Chiral XY chain with a biquadratic coupling in the potential (1 − cos x)

An infinite classical chain has planar spins at angles xᵢ, and H = Σ [W(xᵢ₊₁ − xᵢ) + V(xᵢ)], with W(d) = 1 − cos(d − a) + 0.5(1 − cos 2d) and V(x) = (1 − cos x). Bound the least energy per site, E₀, over all configurations and mean twists, for a = 30°, 65°, 90°, 110°, 135° and 175°.

Bounds are rounded outwards (lower ones down, upper ones up) after allowing for numerical error, so even a round value can move by one in the last place. Gaps come from the printed bounds.

Give the link from x to y the energy W(y − x) + (V(x) + V(y))/2 + u(y) − u(x). For any bounded u the last two terms telescope, so the cheapest link bounds E₀ from below. The symmetry (x, y) → (−y, −x) allows an odd u, so take u = Σ bₘ sin mx, with m = 1 to n. A linear program chooses the bₘ, and interval arithmetic on a refined grid, with a bound on the curvature between its points, proves each minimum. By periodicity only |y − x − a| ≤ π matters.

For a = 30°, the trial state, from a search of periodic ones, has every x = 0°. It gives E₀ ≤ 0.13398, while states with mean steps of 51.4° and 60° lie 553% and 647% higher (such comparisons use unrounded energies, and omit rivals with periods over 7 sites, which can lie closer or slightly lower). With u = 0 a cheapest link runs from about −5° to 5°, and changes sin x by 0.17, which a chain cannot do on average. Percentages are relative to the upper bound.

n | bₘ | lower bound | gap
0 | – | 0.0939 | 30%
1 | 0.5 | 0.13397 | 0.0075%

For a = 65°, the trial state has every x = 0°. It gives E₀ ≤ 0.57739, while states with mean steps of 51.4° and 60° lie 70% and 83% higher. With u = 0 a cheapest link runs from about −10° to 10°, and changes sin x by 0.35.

n | bₘ | lower bound | gap
0 | – | 0.424 | 27%
1 | 0.9 | 0.57737 | 0.0035%

For a = 90°, the trial state has every x = 0°. It gives E₀ ≤ 1.00001, while states with mean steps of 51.4° and 60° lie 15% and 18% higher. With u = 0 a cheapest link runs from about −13° to 13°, and changes sin x by 0.45.

n | bₘ | lower bound | gap
0 | – | 0.779 | 22%
1 | 0.5 | 0.9452 | 5.5%
2 | 0.50, 0.25 | 0.99999 | 0.0020%

For a = 110°, the trial state takes x = 9.7°, 25.1°, 180°, 334.9°, 350.3°, 360° and repeats 360° further on, a mean step of 60°. It gives E₀ ≤ 1.31275, while states with mean steps of 72° and 51.4° lie 0.063% and 0.15% higher. With u = 0 a cheapest link runs from about −15° to 15°, and changes sin x by 0.52.

n | bₘ | lower bound | gap
0 | – | 1.110 | 15%
1 | 0.2 | 1.200 | 8.6%
2 | 0.178, 0.179 | 1.2995 | 1.0%
3 | 0.022, 0.162, 0.079 | 1.30835 | 0.34%
5 | not listed | 1.31229 | 0.035%

For a = 135°, the trial state has 24 relaxed values of x (not listed) and repeats 3960° further on, a mean step of 165°. It gives E₀ ≤ 1.17572, while states with mean steps of 154.3° and 180° lie 3.3% and 6.0% higher. With u = 0 a cheapest link runs from about −77° to 77°, and changes sin x by 1.9.

n | bₘ | lower bound | gap
0 | – | 1.021 | 13%
1 | 0.067 | 1.1510 | 2.1%
2 | 0.0606, 0.0380 | 1.16844 | 0.62%
3 | 0.0621, 0.0463, 0.0046 | 1.17545 | 0.023%

For a = 175°, the trial state takes x = 85.2°, 274.8° and repeats 360° further on, a mean step of 180°. It gives E₀ ≤ 0.96189, while states with mean steps of 144° and 154.3° lie 25% and 27% higher. With u = 0 a cheapest link runs from about −84° to 84°, and changes sin x by 2.0.

n | bₘ | lower bound | gap
0 | – | 0.9459 | 1.7%
1 | 0.0073 | 0.96050 | 0.14%

The lower bounds took 3 s.